Bounds on the charge gap of the nonatetraenyl radical in the Hubbard model

The molecule is C₉H₁₁, with the SMILES [CH2]C=CC=CC=CC=C. Its nine carbons, numbered in that order, have one π orbital each, and the eight bonds are 1–2–…–9. The Hamiltonian is H = −t Σ hᵢⱼ + U Σ nᵢ↑nᵢ↓, where hᵢⱼ = Σσ (c†ᵢσ cⱼσ + h.c.) hops along a bond. Here t = 1 and U = 3, so energies are in units of t.

E(N) is the lowest energy of this finite lattice model with N π electrons and any spin. We bound Δ = E(10) + E(8) − 2E(9), the model's ionization energy less its electron affinity.

Bounds are rounded outwards (lower ones down, upper ones up). Differences and percentages come from the printed numbers.

The Hückel levels are ±1.902, ±1.618, ±1.176, ±0.618 and 0, so nine free electrons leave an open shell, with one in the orbital at 0. Atom by atom, the frontier orbital is (0.45, 0, −0.45, 0, 0.45, 0, −0.45, 0, 0.45) at 0. The graph is bipartite, so particle–hole symmetry gives E(10) = E(8) + 3.

energy | N = 8 | N = 9 | N = 10 | second difference
free electrons | −10.628 | −10.628 | −10.628 | 0.000
least interaction energy | 0 | 0 | 3 | 3
best determinant found (upper bounds) | −5.611 | −4.816 | −2.611 | 1.410
Lanczos vector (upper bounds) | −6.701 | −5.699 | −3.701 | 0.996

The Lanczos vectors have spins 0, 1/2 and 0. To prove Δ > 0, lower bounds on E(8) and E(10) must add up to more than 2×(−5.699) = −11.398. For each N we minimize ⟨H⟩ over moments for which ⟨A†B⟩ is a positive semidefinite matrix and ⟨A†(Σnᵢ − N)⟩ = 0, averaging over the symmetry (1↔9, 2↔8, 3↔7, 4↔6), and verify the dual solution in interval arithmetic. For N = 9 every multiplet has a member with total Sᶻ = ½, so that is fixed too. Rung 0 draws A and B from 1, cᵢσ, nᵢ, nᵢ↑nᵢ↓, cᵢ↑cᵢ↓ and the spins Sᵢ, and each later rung adds a family, all together with adjoints, spin-rotated images and i ↔ j.

rung | added | most moments | seconds | E(8) ≥ | E(9) ≥ | E(10) ≥ | Δ ≥ | Δ ≤
0 | – | 166 | 0.3 | −10.628 | −10.628 | −7.628 | −6.858 | 10.854
1 | nᵢ↓cᵢ↑ on the 9 atoms | 222 | 0.3 | −7.412 | −6.257 | −4.412 | −0.426 | 2.112
2 | Sᶻᵢcⱼ↑ + S⁻ᵢcⱼ↓ on the 8 bonds | 398 | 0.9 | −7.032 | −5.942 | −4.032 | 0.334 | 1.482
3 | Sᶻᵢcₖ↑ + S⁻ᵢcₖ↓ on the 7 pairs i, k two bonds apart | 636 | 2.2 | −6.919 | −5.858 | −3.919 | 0.560 | 1.314
4 | c†c and cc on all 36 pairs (the D, Q and G conditions) | 1744 | 24 | −6.862 | −5.811 | −3.862 | 0.674 | 1.220
5 | nᵢcⱼ↑ on the 8 bonds | 2019 | 32 | −6.843 | −5.804 | −3.843 | 0.712 | 1.206
6 | c†ⱼ↓cᵢ↑cᵢ↓ on the 8 bonds | 2378 | 44 | −6.784 | −5.773 | −3.784 | 0.830 | 1.144

Rung 2 is the first to prove Δ > 0. By the last, nine electrons are favoured over both 8 and 10 for every chemical potential between −5.699 + 6.784 = 1.085 and −3.784 + 5.699 = 1.915. Rung 3 shows that the determinants' 1.410 is too high. The last brackets on the three energies are 0.083, 0.074 and 0.083 wide, which makes that on Δ 0.314 wide, or 32% of the trial states' |Δ|.

Rung 6 gives these bounds when it is told less about the sector.

rung 6 with | E(8) ≥ | E(9) ≥ | E(10) ≥ | Δ ≥ | Δ ≤
no condition on Sᶻ | −6.784 | −5.804 | −3.784 | 0.830 | 1.206
only ⟨Σnᵢ⟩ = N | −6.784 | −5.805 | −3.784 | 0.830 | 1.208

These are some of the last rung's uncertified moments, with the symmetry-averaged trial states' in brackets.

moment | N = 8 | N = 9 | N = 10
⟨n₁⟩ | 0.909 (0.910) | 1.000 (1.000) | 1.091 (1.090)
⟨n₂⟩ | 0.926 (0.935) | 1.000 (1.000) | 1.074 (1.065)
⟨n₃⟩ | 0.851 (0.845) | 1.000 (1.000) | 1.149 (1.155)
⟨n₄⟩ | 0.895 (0.900) | 1.000 (1.000) | 1.105 (1.100)
⟨n₅⟩ | 0.838 (0.820) | 1.000 (1.000) | 1.162 (1.180)
Σ⟨nᵢ↑nᵢ↓⟩ | 0.828 (0.878) | 1.073 (1.102) | 1.828 (1.878)

For other values of U rung 6 gives:

U | E(8) | E(9) | E(10) | Δ ≥ | trial Δ | Δ ≤
1 | [−9.009, −9.002] | [−8.619, −8.610] | [−8.009, −8.002] | 0.202 | 0.216 | 0.234
2 | [−7.742, −7.706] | [−7.008, −6.971] | [−5.742, −5.706] | 0.458 | 0.530 | 0.604
4 | [−6.061, −5.932] | [−4.835, −4.742] | [−2.061, −1.932] | 1.362 | 1.620 | 1.806
8 | [−4.442, −4.245] | [−2.799, −2.709] | [3.558, 3.755] | 4.534 | 4.928 | 5.108
16 | [−3.266, −3.133] | [−1.466, −1.412] | [12.734, 12.867] | 12.292 | 12.558 | 12.666